A ring of 15 squares around 2/5 of a flux quantum

A B C D ·
E ○ ○ F ·
G H ○ I J
K L M N O

A flux f = 2/5 threads the hole ○, and the lettered unit squares are field-free, with Neumann walls. Bound the lowest eigenvalue λ₁ of the continuum magnetic Laplacian.

Bounds, including those on the difference between two levels, are rounded outwards (lower ones down, upper ones up). Gaps and that difference come from the printed bounds.

For an upper bound, let ψ have constant modulus, and let its phase change only across the strips from the hole to the outside: B, C, E, F and M of length 1; GH, HL and IJ of length 2. They cross at right angles in H, and add like resistors, to Σ1/length = 13/2, so λ₁ ≤ (4π/5)²/(15×13/2) ≤ 0.0648.

From below, split ψ into its means on the squares and a remainder, which costs at least π². That gives 1/λ₁ ≤ 1/a + 1/π², where a is the lowest level of the squares' graph Laplacian, with the phase 4π/5 on LM. Less 0.0375, that matrix has these Gaussian pivots:

square | neighbours | diagonal | pivot
A | B E | 1.9625 | 1.962
B | A C | 1.9625 | 1.453
C | B D | 1.9625 | 1.274
D | C F | 1.9625 | 1.178
E | A G | 1.9625 | 1.113
F | D I | 1.9625 | 1.064
G | E H K | 2.9625 | 2.023
H | G L | 1.9625 | 1.468
I | F J N | 2.9625 | 1.997
J | I O | 1.9625 | 1.462
K | G L | 1.9625 | 1.290
L | H K M | 2.9625 | 0.882
M | L N | 1.9625 | 0.828
N | I M O | 2.9625 | 1.328
O | J N | 1.9625 | 0.00081

All 15 are positive, so a > 0.0375 and λ₁ ≥ 0.0373. On Crouzeix–Raviart triangles of diameter h:

h | edges | Liu's bound | linear Ritz | gap/Ritz | time
1 | 103 | 0.0412 | 0.0509 | 19% | 20 ms
1/2 | 386 | 0.0435 | 0.0474 | 8.2% | 30 ms
1/4 | 1492 | 0.0445 | 0.0461 | 3.5% | 60 ms
1/8 | 5864 | 0.04502 | 0.04562 | 1.3% | 0.2 s

Given Liu's bound on a higher level, Lehmann–Goerisch with quartic elements encloses two.

f | graph bound | given | λ₁ | λ₂ | strips' bound
1/16 | 0.000954 | λ₃ ≥ 0.328 | 0.001152 to 0.001153 | 0.2382 to 0.2383 | π²/6240 ≤ 0.00159
1/8 | 0.00380 | λ₃ ≥ 0.353 | 0.004603 to 0.004604 | 0.2150 to 0.2151 | π²/1560 ≤ 0.00633
1/4 | 0.0150 | λ₃ ≥ 0.411 | 0.01826 to 0.01827 | 0.1639 to 0.1641 | π²/390 ≤ 0.0254
3/8 | 0.0331 | λ₃ ≥ 0.459 | 0.04020 to 0.04021 | 0.1179 to 0.1180 | 3π²/520 ≤ 0.0570
2/5 | 0.0373 | λ₃ ≥ 0.466 | 0.04531 to 0.04532 | 0.1098 to 0.1099 | 32π²/4875 ≤ 0.0648
7/16 | 0.0436 | λ₃ ≥ 0.474 | 0.05292 to 0.05293 | 0.09904 to 0.09906 | 49π²/6240 ≤ 0.0776
1/2 | 0.0500 | λ₃ ≥ 0.48 | 0.06068 to 0.06069 | 0.08921 to 0.08923 | 2π²/195 ≤ 0.102

At f = 1/2 they avoid crossing by 0.0285 to 0.0286, and the lower quartic state has these probabilities, in percent and uncertified:

 1.5  0.2  0.6  2.4    ·
 3.9    ○    ○  5.2    ·
 7.4  8.8    ○  8.9 10.1
 9.2  9.8 10.5 10.6 10.9